8 + 6 unequal charges on the sphere S² with the Riesz repulsion 1/r²

14 classical particles lie on the unit sphere in ℝ³: 8 of kind A with charge q = 1 and 6 of kind B with charge q = 10. A pair at chord distance r has the energy qq′ times 1/r². Enclose the lowest total energy E₀.

Bounds are rounded outwards (lower ones down, upper ones up) after allowing for numerical error, which can move even a round value. Unless stated otherwise, gaps come from the printed bounds, and shares of the gap are rounded so that they add up.

With t = x·y = 1 − r²/2, two unit charges have f(t) = 1/(2 − 2t). The zonal polynomials of S² are P₁ = t, P₂ = (3t² − 1)/2, P₃ = (5t³ − 3t)/2, P₄ = (35t⁴ − 30t² + 3)/8, … By the addition theorem, Σ_ij z_i z_j P_k(t_ij) ≥ 0 for any weights z.

First take z = q. Then any h = Σ c_k P_k ≤ f with c₁, c₂, … ≥ 0 gives E₀ ≥ [4624c₀ − 608h(1)]/2, as Σq = 68 and Σq² = 608. That is the Delsarte–Yudin problem for M = 289/38 ≈ 7.605 equal particles. If their low multipoles vanished, a particle's partners would have Σ t^j = M⟨t^j⟩ − 1, with the uniform average ⟨t^j⟩, that is −1, 1.5351, −1, 0.5211, … The best h of degree m touches f at the nodes t of their Gauss or Radau rule, with weights w, and proves 304 Σ w f. The table uses the unrounded t and w.
m | t (w) | f(t) | lower bound
1 | −0.151 (6.61) | 0.4343 | 871
2 | −1 (1.49), 0.095 (5.12) | 0.2500, 0.5528 | 972.9
3 | −0.752 (2.43), 0.197 (4.18) | 0.2854, 0.6229 | 1001.8

A single h touches f at the same t for all pairs, whatever their charges. Instead give pairs of the kinds a and b their own h_ab = c_ab + Σ G_k[a, b] P_k ≤ f. If the matrices G_k are positive semidefinite, each multipole term T_k = ½ Σ_ij q_i q_j G_k[a_i, a_j] P_k(t_ij) is nonnegative, and E is a constant plus Σ_pairs qq′(f − h_ab) + Σ T_k. A certificate of degree 4, checked in interval arithmetic, is
h_AA = 0.7864 + 1.415 P₁ + 1.381 P₂ + 1.228 P₃ + 0.723 P₄
h_AB = 0.771 + 0.956 P₁ + 0.664 P₂ + 0.33 P₃ + 0.076 P₄
h_BB = 0.6561 + 0.646 P₁ + 0.32 P₂ + 0.089 P₃ + 0.008 P₄
The G_k pass an exact positivity test, with determinants 0.00015, 0.0010, 0.00039, 8.0×10⁻⁶. The constant is qq′c_ab for each pair, less ½q² Σ_k G_k[a, a] for each particle:
E₀ ≥ 28 × 0.7864 + 480 × 0.771 + 1500 × 0.6561 − 4 × 4.747 − 300 × 1.063 = 1038.3612.

Semidefinite programs give the best certificates. The middle columns are the dual optimum's nearest shell with at least 0.05 partners, as t (partners), and are uncertified.
degree | A around A | A around B | B around B | lower bound | seconds
1 | 0.098 (7) | −0.037 (8) | −0.192 (5) | 876 | 0.08
2 | 0.457 (4.12) | 0.271 (6.29) | 0.022 (3.91) | 984.5 | 0.1
4 | 0.777 (2.93) | 0.485 (4.07) | 0.074 (3.6) | 1038.9 | 0.2
5 | 0.801 (2.02) | 0.504 (4.13) | 0.065 (3.59) | 1041.87 | 0.3
6 | 0.815 (0.96) | 0.528 (4.22) | 0.072 (3.34) | 1045.25 | 0.3
10 | 0.8 (0.7) | 0.55 (4.03) | 0.08 (3.07) | 1047.73 | 0.6
18 | 0.802 (0.7) | 0.55 (4.04) | 0.082 (3.04) | 1047.74 | 1.1

The best of 800 numerical descents (point group Oh) has its nearest pairs in these ranges (up to four in a row).
pairs | t (partners) | energy of all such pairs
A around A | 0.33 (3), −0.33 (3), −1 (1) | 14.50
A around B | 0.58 (4), −0.58 (4) | 360.00
B around B | 0 (4), −1 (1) | 675.00
So 1047.74 ≤ E₀ ≤ 1049.51. Relative to the upper bound, the gap is 4.5% with a single h of degree 3, and with matrices 17% at degree 1, 6.2% at 2, 1.0% at 4, 0.73% at 5, 0.41% at 6, 0.17% at 10 and 0.17% at 18.

From unrounded values, the last gap comes from T₆ (52%), f − h on AB pairs (18%), f − h on BB pairs (18%), T₈ (9%) and other terms, each no larger (3% in all). In the degree-18 certificate, the top eigenvectors of G₁, G₂, …, times the charges, weight a B 6.08, 4.25, 2.47, 0.84, −0.52, −1.42, −1.66, −0.82 times as much as an A, against the charge ratio 10.